Saturation field of competing exchange on a 1/4-depleted simple cubic lattice, J = (1, 1, −3, 1)

Spins 1/2 sit on an infinite simple cubic lattice with 1/4 of its sites removed. Its 3D cell has six sites (A1 to A4, B1, B2), and A3(0,0,−1) is A3 shifted by (0,0,−1) cells. Each cell's 14 bonds form four symmetry classes:
class 1, J₁ = 1: A1–A3(0,0,−1), A1–A3(−1,0,−1), A2–A4(0,1,0), A2–A4(1,1,0) (making chains)
class 2, J₂ = 1: A1–A2, A1–A2(−1,0,0), A3–A4, A3–A4(1,0,0) (making chains)
class 3, J₃ = −3: B1–B2, B1–B2(1,0,0) (making chains)
class 4, J₄ = 1: A1–B2, A2–B1, A3–B1, A4–B2 (making three-site paths)
H = Σ J Sᵢ·Sⱼ − h Σ Sᶻᵢ counts each bond once, with ħ = 1. Bound h*, the least h at which the fully polarized state is a ground state.

Bounds are rounded outwards (lower ones down, upper ones up). Gaps come from the printed bounds.

Let p₁, p₂, p₃, p₄ average the singlet projector Π = 1/4 − S·S by class, and n average ν = 1/2 − Sᶻ. A cell's energy exceeds the polarized state's by −4p₁ − 4p₂ + 6p₃ − 4p₄ + 6hn. Since 0 ≤ Πᵢⱼ ≤ νᵢ + νⱼ, and the antiferromagnetic couplings sum to 5 at A1 and 2 at B1, h* ≤ 5.

Give a magnon, or one flipped spin, the amplitudes u = 8, −8, −8, 8, 1, −1 on A1, A2, A3, A4, B1, B2 in every cell. A bond's Π is then (Δu)²/2, and by class Σ(Δu)² is 4 × 16² = 1024, 4 × 16² = 1024, 2 × 2² = 8 and 4 × 9² = 324. So h* ≥ (1024 + 1024 − 3 × 8 + 324)/(2 × 258) = 587/129 > 4.550.

This optimized state lies below the polarized one for h under its entry, by interval arithmetic.
state | h* ≥
one magnon, with Bloch phases (0°, 0°, 0°) per cell | 4.552
A search for compact bound states of two, three or four magnons found none that beats one magnon.

Spread the coefficients of −4p₁ − 4p₂ + 6p₃ − 4p₄ + 6hn over a cluster to make an operator W, perhaps with added terms whose weights cancel over equivalent places. If W ≥ 0, then summing its symmetry copies shows that no state lies below the polarized one, so h* ≤ h. Here is one of 12 clusters tried with tuned weights, the best trade-off of bound and simplicity in its size range:
I, A1 with three of its five neighbours and three further sites: A1, B2, A2, A2(−1,0,0), A4(0,1,0), B1, B1(−1,0,0)
The table has the best h at which a search by Newton's method certified each, to 0.001, with the number of free weights in brackets.
cluster | sites | equal weights | tuned weights | added pair terms | added three-site terms | gap relative to 4.552 | seconds
I | 7 | 4.594 | 4.553 (4) | 4.553 (8) | 4.553 (16) | 0.022% | 0.8

At h = 4.56, number the sites of I from 1 to 7 and share out these weights evenly:
Π, class 1, total −4: −4 over 3–5, 4–5
Π, class 2, total −4: −4 over 1–3, 1–4
Π, class 3, total 6: 6 over 2–6, 2–7
Π, class 4, total −4: −1.7 over 1–2; −2.3 over 3–6, 4–7
ν, A sites, total 18.24: 4.94 over 1; 9.3 over 3, 4; 4 over 5
ν, B sites, total 9.12: 2.92 over 2; 6.2 over 6, 7
With 1 to 6 flipped spins, W's lowest levels are 0.0076, 2.0, 4.9, 7.6, 11, 18, and no other sector of flipped spins goes below the least of them. Interval Cholesky factorization proves W ≥ 0.0076 outside the polarized state, where it vanishes, so h* ≤ 4.56. The table's 4.553 comes from a separate certificate at that h, with the weights tuned to seven decimals.

The best upper bound is the table's entry for I with tuned weights, whose certificate isn't printed. So 4.552 ≤ h* ≤ 4.553. The two sides are only 0.001 apart.